Building a superpotential for a harmonic trap with a Gaussian dimple, one function at a time

In the continuum in three dimensions, H = −½∇² + V(r) (ħ = 1, unit mass), with V(r) = r²/2 − e^(−0.5r²). Bound the lowest level E with ℓ = 0 and with ℓ = 1 by factorizing H. Errors are relative to the kinetic energy.

Bounds are rounded outwards (lower ones down, upper ones up). Errors come from the printed numbers, unless stated otherwise.

For ℓ = 0 and any φ(r), let A = d/dr − 1/r + φ. On reduced radial functions H = ½A†A + L, where L = V + ½(φ′ + 2φ/r − φ²), so E ≥ inf L (Barta), as A†A ≥ 0. If the solution of Au = 0 has a finite norm and energy, it gives the upper bound ⟨L⟩. Maximizing inf L is a convex problem. Of 33 candidate terms, each step adds the one that does best and can be rounded and proved in interval arithmetic, with near ties going to the shorter formula. A few of the others, picked by rank, are compared with it, using unrounded and uncertified optima. The tables give each step's bounds, L at a few radii, and the time to round and prove the lower bound. Errors are measured from the middle of the node count's interval.

1. Alone, r/(25 + r²) leaves an error of 1.9%. Using r e^(−0.04r²) instead would make it about the same, and using r e^(−0.2r) instead would make it 4.7 times as large. With φ = 31.9r/(25 + r²), L = 0.5r² + 47.85/(25 + r²) − 540.705r²/(25 + r²)² − e^(−0.5r²) ≥ 0.914, tightest at r ≈ 0 and 1.6. Here u = r (25 + r²)^(−15.95).
2. Adding r e^(−2r) removes 59% of the error. That gain would be about as large with r/√(0.25 + r²), 89% with e^(−0.2r) and 33% with r. With φ = 31.6r/(25 + r²) + 0.054r e^(−2r), L = 0.5r² + 47.4/(25 + r²) − 530.88r²/(25 + r²)² + 0.081e^(−2r) − 0.054r e^(−2r) − 1.7064r²e^(−2r)/(25 + r²) − e^(−0.5r²) − 0.001458r²e^(−4r) ≥ 0.9238, tightest at r ≈ 0.64 and 1.4. Here u = r (25 + r²)^(−15.8) exp(0.0135e^(−2r) + 0.027r e^(−2r)).
3. Adding r e^(−0.04r²) removes 45% of the error. That gain would be 23% as large with r/√(0.04 + r²), under 1% with √(5 + r) and under 1% with a constant. With φ = 103r/(25 + r²) + 0.07r e^(−2r) − 2.8551r e^(−0.04r²), φ′ = −103(5 + r)(r − 5)/(25 + r²)² + 0.07(1 − 2r)e^(−2r) + 0.114204(2r² − 25)e^(−0.04r²) and L ≥ 0.9269, tightest at r ≈ 0.71 and 1.7.
4. Adding r e^(−4r²) removes 58% of the error. That gain would be 96% as large with r/(0.25 + r²). With φ = 103.6r/(25 + r²) + 0.083r e^(−2r) − 2.8815r e^(−0.04r²) − 0.026r e^(−4r²), φ′ = −103.6(5 + r)(r − 5)/(25 + r²)² + 0.083(1 − 2r)e^(−2r) + 0.11526(2r² − 25)e^(−0.04r²) + 0.026(8r² − 1)e^(−4r²) and L ≥ 0.9291, tightest at r ≈ 0.44, 0.89 and 1.6.

A validated node count gives 0.9306828 < E < 0.9306829, with a kinetic energy near 0.892.
step | lower | error | upper | error | L(0.2) | L(0.57) | L(0.99) | L(1.5) | L(2) | time
1 | 0.914 | 1.9% | 0.93095 | 0.030% | 0.916 | 0.928 | 0.934 | 0.918 | 0.943 | 20 ms
2 | 0.9238 | 0.77% | 0.93111 | 0.048% | 0.9441 | 0.9241 | 0.9259 | 0.9242 | 0.9693 | 80 ms
3 | 0.9269 | 0.42% | 0.930697 | 0.0016% | 0.9588 | 0.9285 | 0.9292 | 0.9284 | 0.9325 | 0.1 s
4 | 0.9291 | 0.18% | 0.930700 | 0.0019% | 0.9377 | 0.9296 | 0.9293 | 0.9295 | 0.9375 | 0.3 s

Refitting without one term multiplies the final unrounded error by 6.0 (r/(25 + r²)), 5.5 (r e^(−2r)), 4.3 (r e^(−0.04r²)) and 2.5 (r e^(−4r²)). At step 4 the dual optimum (uncertified), the lowest-energy distribution that these terms can't rule out, puts probabilities 0.202, 0.471 and 0.327 at r ≈ 0.429, 0.897 and 1.60. Its ⟨r⟩ ≈ 1.03 and ⟨V⟩ ≈ 0.0365 compare with the true 1.03 and 0.0390.

For ℓ = 1, L = V + ½(φ′ + 4φ/r − φ²).

1. Alone, r/(25 + r²) leaves an error of 1.9%. Using r e^(−0.04r²) instead would make it 1.2 times as large, and using r/√(25 + r²) instead would make it 3.6 times as large. With φ = 30.9r/(25 + r²), L = 0.5r² + 77.25/(25 + r²) − 508.305r²/(25 + r²)² − e^(−0.5r²) ≥ 2.09, tightest at r ≈ 0 and 1.7. Here u = r² (25 + r²)^(−15.45).
2. Adding r e^(−0.04r²) removes 37% of the error. That gain would be 41% as large with e^(−2r). With φ = 103r/(25 + r²) − 2.88r e^(−0.04r²), L = 0.5r² − 7.2e^(−0.04r²) + 0.1152r²e^(−0.04r²) − 4.1472r²e^(−0.08r²) + 257.5/(25 + r²) + 296.64r²e^(−0.04r²)/(25 + r²) − 5407.5r²/(25 + r²)² − e^(−0.5r²) ≥ 2.1, tightest at r ≈ 0 and 1.9. Here u = r² (25 + r²)^(−103/2) exp(−36e^(−0.04r²)).
3. Adding r e^(−r²) removes 60% of the error. That gain would be 99.7% as large with r e^(−2r). With φ = 104r/(25 + r²) − 2.932r e^(−0.04r²) + 0.017r e^(−r²), φ′ = −104(5 + r)(r − 5)/(25 + r²)² + 0.11728(2r² − 25)e^(−0.04r²) + 0.017(1 − 2r²)e^(−r²) and L ≥ 2.1102, tightest at r ≈ 1.6.

A validated node count gives 2.1169476 < E < 2.1169477, with a kinetic energy near 1.41.
step | lower | error | upper | error | L(0.4) | L(0.93) | L(1.4) | L(1.9) | L(3) | time
1 | 2.09 | 1.9% | 2.1192 | 0.16% | 2.099 | 2.113 | 2.099 | 2.099 | 2.804 | 20 ms
2 | 2.1 | 1.2% | 2.117008 | 0.0043% | 2.108 | 2.124 | 2.116 | 2.101 | 2.278 | 60 ms
3 | 2.1102 | 0.48% | 2.11713 | 0.013% | 2.1118 | 2.1119 | 2.1108 | 2.1158 | 2.329 | 0.1 s

These factorizations alone put the excitation energy between 1.1795 and 1.1880.